Ground-state phase diagram of the lattice gas on the simple cubic lattice

The infinite simple cubic lattice consists of the integer points (x, y, z), with metric R² = x² + y² + z². Each site has an occupation n = 0 or 1, and H = Σ V nᵢnⱼ + Σ W nᵢnⱼnₖ − Σ μ nᵢ, counting each pair once, with couplings labelled by symmetry class. W acts on every image of the right triangle (0,0,0), (1,0,0), (0,1,0) (12 per site).

class | R² | example | pairs per site
1 | 1 | (0,0,0) to (1,0,0) | 3
3 | 3 | (0,0,0) to (1,1,1) | 4

Bound the ground-state energy per site, E₀, for all real V₁, V₃, W and μ.

With spatial averages θ = ⟨n⟩, P = ⟨nᵢnⱼ⟩ and T = ⟨nᵢnⱼnₖ⟩, the energy per site is E = −μθ + 3V₁P₁ + 4V₃P₃ + 12WT. An inequality that holds in every state of a small cluster can be averaged over all the cluster's symmetry images. That makes it a linear constraint on these moments in any configuration, periodic or not. Below, a, b, c, … are the values on a cluster's sites, in order, and brackets give the classes of their pairs.

On the pair a (0,0,0), b (1,1,1) [in class 3], L₁ = ⟨a(1−b)⟩ = θ − P₃ ≥ 0.
On the sites of L₁, L₂ = ⟨(1−a)(1−b)⟩ = 1 − 2θ + P₃ ≥ 0.
On (0,0,0), (1,0,0) [in class 1], L₃ = ⟨(1−a)(1−b)⟩ = 1 − 2θ + P₁ ≥ 0.
On the right triangle a (0,0,0), b (1,0,0), c (0,1,0) [ab, ac in class 1; abc in T], ⟨ab(1−c) + ac(1−b)⟩ = 2P₁ − 2T, so L₄ = P₁ − T ≥ 0.
On the sites of L₄, L₅ = ⟨a(1−b)(1−c)⟩ = θ − 2P₁ + T ≥ 0.
On the tetrahedron a (0,0,0), b (1,0,0), c (1,1,0), d (0,0,1) [ab in class 1; cd in 3; abc, abd in T], L₆ = ⟨ab(1−c)(1−d) + acd(1−b) + cd(1−a)⟩ = P₁ + P₃ − 2T ≥ 0.
On the square a (0,0,0), b (1,0,0), c (0,1,0), d (1,1,0), add these lines, whose means follow the arrows:
  −(a + b + c + d) → −4θ
  abc + abd + acd + bcd → 4T
Over 2⁴ states the least sum is −2, so L₇ = 1 − 2θ + 2T ≥ 0.
On the tetrahedron a (0,0,0), b (1,0,0), c (0,1,0), d (0,0,1) [ab, ac, ad in class 1; abc, abd, acd in T], L₈ = ⟨abcd + a(1−b)(1−c)(1−d)⟩ = θ − 3P₁ + 3T ≥ 0.
On the tetrahedron a (0,0,0), b (1,0,0), c (1,1,0), d (0,0,1), add:
  −2(a + b) → −4θ
  2(ab + ad + bc) → 6P₁
  −2cd → −2P₃
  −(abc + abd) → −2T
Over 2⁴ states the least sum is −2, so L₉ = 1 − 2θ + 3P₁ − P₃ − T ≥ 0.
On a (0,0,0), b (1,0,0), c (0,1,0), d (1,1,0), e (0,0,1), add:
  2e − 2(a + b + c) → −4θ
  3(bd + cd) + 2(ab + ac + ae) → 12P₁
  −4de → −4P₃
  2bc − (be + ce) → 0, in a further class 2, with R² = 2
  −2(abe + ace + bcd) → −6T
Over 2⁵ states the least sum is −2, so L₁₀ = 1 − 2θ + 6P₁ − 2P₃ − 3T ≥ 0.
On the cube a (0,0,0), b (1,0,0), c (0,1,0), d (1,1,0), e (0,0,1), f (1,0,1), g (0,1,1), k (1,1,1), add:
  −(a + b + c + d + e + f + g + k) → −8θ
  −(ab + ac + ae + bd + bf + cd + cg + dk + ef + eg + fk + gk) → −12P₁
  ak + bg + cf + de → 4P₃
  abc + abd + abe + abf + acd + ace + acg + aef + aeg + bcd + bdf + bdk + bef + bfk + cdg + cdk + ceg + cgk + dfk + dgk + efg + efk + egk + fgk → 24T
Over 2⁸ states the least sum is −4, so L₁₁ = 1 − 2θ − 3P₁ + P₃ + 6T ≥ 0.
On the sites of L₁₁, add:
  −2(a + b + c + d + e + f + g + k) → −16θ
  −2(ab + ac + ae + bd + bf + cd + cg + dk + ef + eg + fk + gk) → −24P₁
  2(ak + bg + cf + de) → 8P₃
  abc + abd + abe + abf + acd + ace + acg + aef + aeg + bcd + bdf + bdk + bef + bfk + cdg + cdk + ceg + cgk + dfk + dgk + efg + efk + egk + fgk → 24T
Over 2⁸ states the least sum is −12, so L₁₂ = 3 − 4θ − 6P₁ + 2P₃ + 6T ≥ 0.
On the sites of L₁₁, add:
  −5(a + b + c + d + e + f + g + k) → −40θ
  −4(ab + ac + ae + bd + bf + cd + cg + dk + ef + eg + fk + gk) → −48P₁
  4(ak + bg + cf + de) → 16P₃
  3(abc + abd + abe + abf + acd + ace + acg + aef + aeg + bcd + bdf + bdk + bef + bfk + cdg + cdk + ceg + cgk + dfk + dgk + efg + efk + egk + fgk) → 72T
Over 2⁸ states the least sum is −24, so L₁₃ = 3 − 5θ − 6P₁ + 2P₃ + 9T ≥ 0.
On the sites of L₁₁, add:
  −(a + b + c + d + e + f + g + k) → −8θ
  −2(ab + ac + ae + bd + bf + cd + cg + dk + ef + eg + fk + gk) → −24P₁
  2(ak + bg + cf + de) → 8P₃
  3(abc + abd + abe + abf + acd + ace + acg + aef + aeg + bcd + bdf + bdk + bef + bfk + cdg + cdk + ceg + cgk + dfk + dgk + efg + efk + egk + fgk) → 72T
Over 2⁸ states the least sum is −4, so L₁₄ = 1 − 2θ − 6P₁ + 2P₃ + 18T ≥ 0.
On the sites of L₁₁, add:
  −5(a + b + c + d + e + f + g + k) → −40θ
  −3(ab + ac + ae + bd + bf + cd + cg + dk + ef + eg + fk + gk) → −36P₁
  4(ak + bg + cf + de) → 16P₃
  2(abc + abd + abe + abf + acd + ace + acg + aef + aeg + bcd + bdf + bdk + bef + bfk + cdg + cdk + ceg + cgk + dfk + dgk + efg + efk + egk + fgk) → 48T
Over 2⁸ states the least sum is −24, so L₁₅ = 6 − 10θ − 9P₁ + 4P₃ + 12T ≥ 0.
On the sites of L₁₁, add:
  −3(a + b + c + d + e + f + g + k) → −24θ
  −2(ab + ac + ae + bd + bf + cd + cg + dk + ef + eg + fk + gk) → −24P₁
  2(ak + bg + cf + de) → 8P₃
  abc + abd + abe + abf + acd + ace + acg + aef + aeg + bcd + bdf + bdk + bef + bfk + cdg + cdk + ceg + cgk + dfk + dgk + efg + efk + egk + fgk → 24T
Over 2⁸ states the least sum is −18, so L₁₆ = 9 − 12θ − 12P₁ + 4P₃ + 12T ≥ 0.

These, with the obvious P₃ ≥ 0 and T ≥ 0, enclose a polytope with 14 vertices. As E is linear, its least value at a vertex bounds E₀ from below.

vertex | k with Lₖ = 0 | θ | P₁ | P₃ | T | E
I | 1, 2, 3, 4, 5, 6, 9, 10 | 1 | 1 | 1 | 1 | 3V₁ + 4V₃ + 12W − μ
II | 1, 4, 5, 6, 8 | 0 | 0 | 0 | 0 | 0
III | 2, 5, 6, 8, 11, 12, 13, 15 | 1/2 | 1/3 | 0 | 1/6 | (2V₁ + 4W − μ)/2
IV | 1, 7, 8, 9, 10, 11, 14 | 1/2 | 1/6 | 1/2 | 0 | (V₁ + 4V₃ − μ)/2
V | 2, 3, 4, 6, 7, 9, 10, 11, 14 | 1/2 | 0 | 0 | 0 | −μ/2
VI | 2, 5, 12, 16 | 3/4 | 7/12 | 1/2 | 5/12 | (7V₁ + 8V₃ + 20W − 3μ)/4
VII | 1, 3, 5, 7, 8, 9, 12, 13, 15, 16 | 3/4 | 1/2 | 3/4 | 1/4 | (6V₁ + 12V₃ + 12W − 3μ)/4
VIII | 2, 3, 12, 15, 16 | 3/4 | 1/2 | 1/2 | 1/3 | (6V₁ + 8V₃ + 16W − 3μ)/4
IX | 8, 14 | 1/4 | 1/12 | 0 | 0 | (V₁ − μ)/4
X | 1, 4, 10 | 1/4 | 0 | 1/4 | 0 | (4V₃ − μ)/4
XI | 2, 3, 5, 16 | 7/8 | 3/4 | 3/4 | 5/8 | (18V₁ + 24V₃ + 60W − 7μ)/8
XII | 7, 8, 11, 13 | 5/8 | 1/3 | 1/2 | 1/8 | (8V₁ + 16V₃ + 12W − 5μ)/8
XIII | 2, 3, 7, 11, 13, 15 | 5/8 | 1/4 | 1/4 | 1/8 | (6V₁ + 8V₃ + 12W − 5μ)/8
XIV | 8, 11, 14 | 3/8 | 1/6 | 0 | 1/24 | (4V₁ + 4W − 3μ)/8

Periodic structures realize these:
I: the full lattice.
II: the empty lattice.
III: particles only where z ≡ 0 mod 2 (2-site cell, space group P4/mmm).
IV: particles only where y + z ≡ 0 mod 2 (2-site cell, space group P4/mmm).
V: particles only where x + y + z ≡ 0 mod 2 (2-site cell, rock-salt order).
VI: vacancies only at (0,0,0), with periods (1,0,0), (0,2,0), (0,0,2) (4-site cell, space group P4/mmm).
VII: vacancies only at (0,0,0), with periods (1,1,1), (1,−1,1), (−1,1,1) (4-site cell, space group Im-3m).
VIII: vacancies only where 2x + 2y + z ≡ 0 mod 4 (4-site cell, space group I4/mmm).
IX: particles only at (0,0,0), with periods (1,0,0), (0,2,0), (0,0,2) (4-site cell, space group P4/mmm).
X: particles only at (0,0,0), with periods (1,1,1), (1,−1,1), (−1,1,1) (4-site cell, space group Im-3m).
XI: vacancies only at (0,0,0), with periods (2,0,0), (0,2,0), (0,0,2) (8-site cell, space group Pm-3m).
XII: vacancies only at (0,0,0), (1,1,0), (0,0,1), with periods (2,0,0), (0,2,0), (0,0,2) (8-site cell, space group P4/mmm).
XIII: vacancies only at (0,0,0), (1,1,0), (1,0,1), with periods (2,0,0), (0,2,0), (0,0,2) (8-site cell, space group Pm-3m).
XIV: particles only at (0,0,0), (0,1,0), (0,0,1), with periods (2,0,0), (0,2,0), (0,0,2) (8-site cell, space group P4/mmm).

As all 14 are realized, the bound is always exact. A realized vertex is a ground state wherever no adjacent vertex (in brackets) is lower, for example:
XII: 4W + μ ≥ 16V₃ (III), μ ≥ 4V₁ + 12W (IV), 4V₁ + 8V₃ + 12W ≥ μ (VII), V₁ + 4V₃ ≤ 0 (XIII).
XIII: 2V₁ + 4W + μ ≥ 8V₃ (III), μ ≥ 6V₁ + 8V₃ + 12W (V), 6V₁ + 16V₃ + 12W ≥ μ (VII), 6V₁ + 8V₃ + 20W ≥ μ (VIII), V₁ + 4V₃ ≥ 0 (XII).
XIV: 4V₁ + 12W ≥ μ (III), 16V₃ ≥ 4W + μ (IV), 4V₁ + 4W + μ ≤ 0 (V), μ ≥ 2V₁ + 4W (IX).

The last table starts from the box in which each moment has its own range, and admits the Lₖ by cluster size. It counts the region's vertices and those that a structure realizes. The searches whose results were kept took 0.9 s.

inequalities | vertices | realized | relative volume
none | 16 | 2 | 186
up to 2 sites | 12 | 3 | 38.7
up to 3 sites | 8 | 3 | 1.88
up to 4 sites | 9 | 6 | 1.12
up to 5 sites | 9 | 7 | 1.06
up to 8 sites | 14 | 14 | 1.00